Lehmann's bounds on two ¹A₁ levels of He₂H³⁺ (isosceles triangle with apex angle 45°, R = 1.25 bohr)

Two electrons move in the continuum around fixed nuclei: He(1) and He(2) are each a distance R from H, at an angle of 45°, where R = 1.25. In atomic units Ĥ = h₁ + h₂ + 1/r₁₂, with h = −∇²/2 − 2/r_He(1) − 1/r_H − 2/r_He(2). Energies omit the nuclear repulsion, 4/0.9567 + 2·2/1.25 ≈ 7.381. The point group is C2v, with He(1) at (0, 0.48, −0.23), H at (0, 0, 0.92) and He(2) at (0, −0.48, −0.23). In the sector ¹A₁ (totally symmetric), the levels are E₀ ≤ E₁ ≤ …, with each multiplet counted once. Enclose the lowest few together.

Energy bounds are rounded outwards (lower ones and ρ down, upper ones up), and certified gaps are rounded up. The height above E₀ and its percentage come from the printed bounds.

The states of h below −0.58 are counted by the eigenvalues above 1 of its Birman–Schwinger kernel. Expanding that in 1950 Sturmians, with a bound on the rest, shows that eigenvalue number 31 is at most 0.951, so there are only 30: 13×a₁ + 7×b₂ + 7×b₁ + 3×a₂. Gaussian orbitals |i⟩ approximate those, and 3×a₁ + 2×b₂ + 2×b₁ + a₂ more allow for correlation. Bounds on their residuals prove h ≥ Σ eᵢ|i⟩⟨i| − 0.58(1 − P), where P projects on all 38. These are the main ones used below, with their radius about the centre of charge, their mean inverse distance from each kind of centre (which shows where they sit) and their e:

orbital | √⟨r²⟩ | ⟨1/r_He(1)⟩ | ⟨1/r_H⟩ | e
1a₁ | 0.768 | 1.73 | 0.90 | −5.361
1b₂ | 1.06 | 1.51 | 0.75 | −3.375
2a₁ | 1.30 | 0.87 | 1.39 | −2.841
3a₁ | 2.0 | 0.70 | 0.52 | −1.971
4a₁ | 2.1 | 0.61 | 0.63 | −1.483
5a₁ | 2.4 | 0.52 | 0.50 | −1.331
6a₁ | 3.0 | 0.44 | 0.54 | −1.272

Without repulsion a configuration has its bare energy, the sum of its e. A state with an electron outside P is only known to lie above −5.361 − 0.58 = −5.941, a ceiling on every bound from these orbitals. Bazley's projection restores part of the repulsion: by Cauchy–Schwarz, 1/r₁₂ is at least the operator that is (Q r₁₂ Q)⁻¹ on a set Q of configurations and 0 elsewhere, so that replacement lowers every level.

Alone in Q, a configuration is lifted by 1/⟨r₁₂⟩, which is less than its true ⟨1/r₁₂⟩, while the others stay at their bare energies. The lowest few are:

sector | configuration | bare | ⟨r₁₂⟩ | bare + 1/⟨r₁₂⟩ | ⟨1/r₁₂⟩
¹A₁ | (1a₁)² | −5.361 − 5.361 = −10.722 | 0.9686 | −9.69 | 1.35
¹A₁ | 1a₁ 2a₁ | −5.361 − 2.841 = −8.202 | 1.335 | −7.45 | 0.978
¹A₁ | 1a₁ 3a₁ | −5.361 − 1.971 = −7.332 | 1.948 | −6.82 | 0.710
¹A₁ | 1a₁ 4a₁ | −5.361 − 1.483 = −6.844 | 2.064 | −6.36 | 0.612
¹A₁ | (1b₂)² | −3.375 − 3.375 = −6.750 | 1.333 | −6.00 | 1.06
¹A₁ | 1a₁ 5a₁ | −5.361 − 1.331 = −6.692 | 2.314 | −6.26 | 0.529
¹A₁ | 1a₁ 6a₁ | −5.361 − 1.272 = −6.633 | 2.912 | −6.29 | 0.457

That projection supplies a ρ ≤ Eₙ. Take the lowest n Ritz functions ψ of K correlated Gaussians, with upper bounds λ and residuals r = (Ĥ − λ)ψ. If their matrix of (Ĥ − x)(Ĥ − ρ) has k negative eigenvalues, then at least k levels lie between x and ρ, so Eₙ₋ₖ > x. That is Lehmann's bound. Even with half its kinetic energy, h is certified to stay above −7.5. So with T the electrons' kinetic energy and any s > 0, Ĥ + c ≥ (T + s)/2 for c = 15 + s/2. Dividing the product by Ĥ + c gives a weighted bound, in which (ρ + c)μ takes the place of ‖r‖² when x is near λ, for a certified μ ≥ 2⟨r|(T + s)⁻¹|r⟩. For comparison, "one by one" estimates the gap from applying that to single functions from the top down, each taking as its ρ the better of the result for the level above and Bazley's bound on it.

¹A₁ has 16·17/2 (a₁⊗a₁) + 9·10/2 (b₂⊗b₂) + 9·10/2 (b₁⊗b₁) + 4·5/2 (a₂⊗a₂) = 236 configurations. With Q made from the lowest orbitals:

orbitals | size of Q | E₀ ≥ | E₁ ≥ | E₂ ≥
1 | 1 | −9.690 | −8.202 | −7.332
2 | 2 | −9.662 | −8.202 | −7.332
3 | 4 | −9.651 | −7.441 | −7.332
4 | 5 | −9.646 | −7.441 | −7.332
6 | 10 | −9.619 | −7.436 | −6.844
9 | 18 | −9.617 | −7.430 | −6.783
13 | 34 | −9.612 | −7.408 | −6.781
30 | 153 | −9.600 | −7.398 | −6.758
34 | 187 | −9.591 | −7.380 | −6.758
38 | 236 | −9.535 | −7.373 | −6.720

Take n = 2, ρ = −6.72, s = 5 and c = 17.5. In brackets is each Ritz value's gap to its weighted lower bound, with both rounded outwards:

K | λ₀ | λ₁ | seconds
8 | −9.423 (0.296) | −7.251 (1.474) | 0.6
16 | −9.452 (0.086) | −7.289 (0.567) | 1.2
32 | −9.460 (0.022) | −7.303 (0.122) | 2.5
64 | −9.4627 (0.0027) | −7.306 (0.020) | 8.7
128 | −9.46298 (0.00040) | −7.3072 (0.0026) | 25
256 | −9.463015 (0.000052) | −7.30727 (0.00039) | 75

At K = 256, the certified gaps compare with the estimates from the matrix's diagonal alone:

level | ‖r‖²/(ρ − λ) | unweighted gap | μ(ρ + c)/(ρ − λ) | weighted gap | one by one
E₀ | 0.193/2.743015 ≈ 0.070 | 0.071 | 1.29×10⁻⁵·10.78/2.743015 ≈ 5.1×10⁻⁵ | 0.000052 | 6.1×10⁻⁵
E₁ | 0.136/0.58727 ≈ 0.23 | 0.24 | 2.10×10⁻⁵·10.78/0.58727 ≈ 0.00039 | 0.00039 | 0.00039

level | leading configurations (uncertified) | best enclosure | height above E₀
E₀ | (1a₁)² 98% | [−9.463067, −9.463015] | —
E₁ | 1a₁ 2a₁ 95% | [−7.30766, −7.30727] | [2.155355, 2.155797] (±0.010%)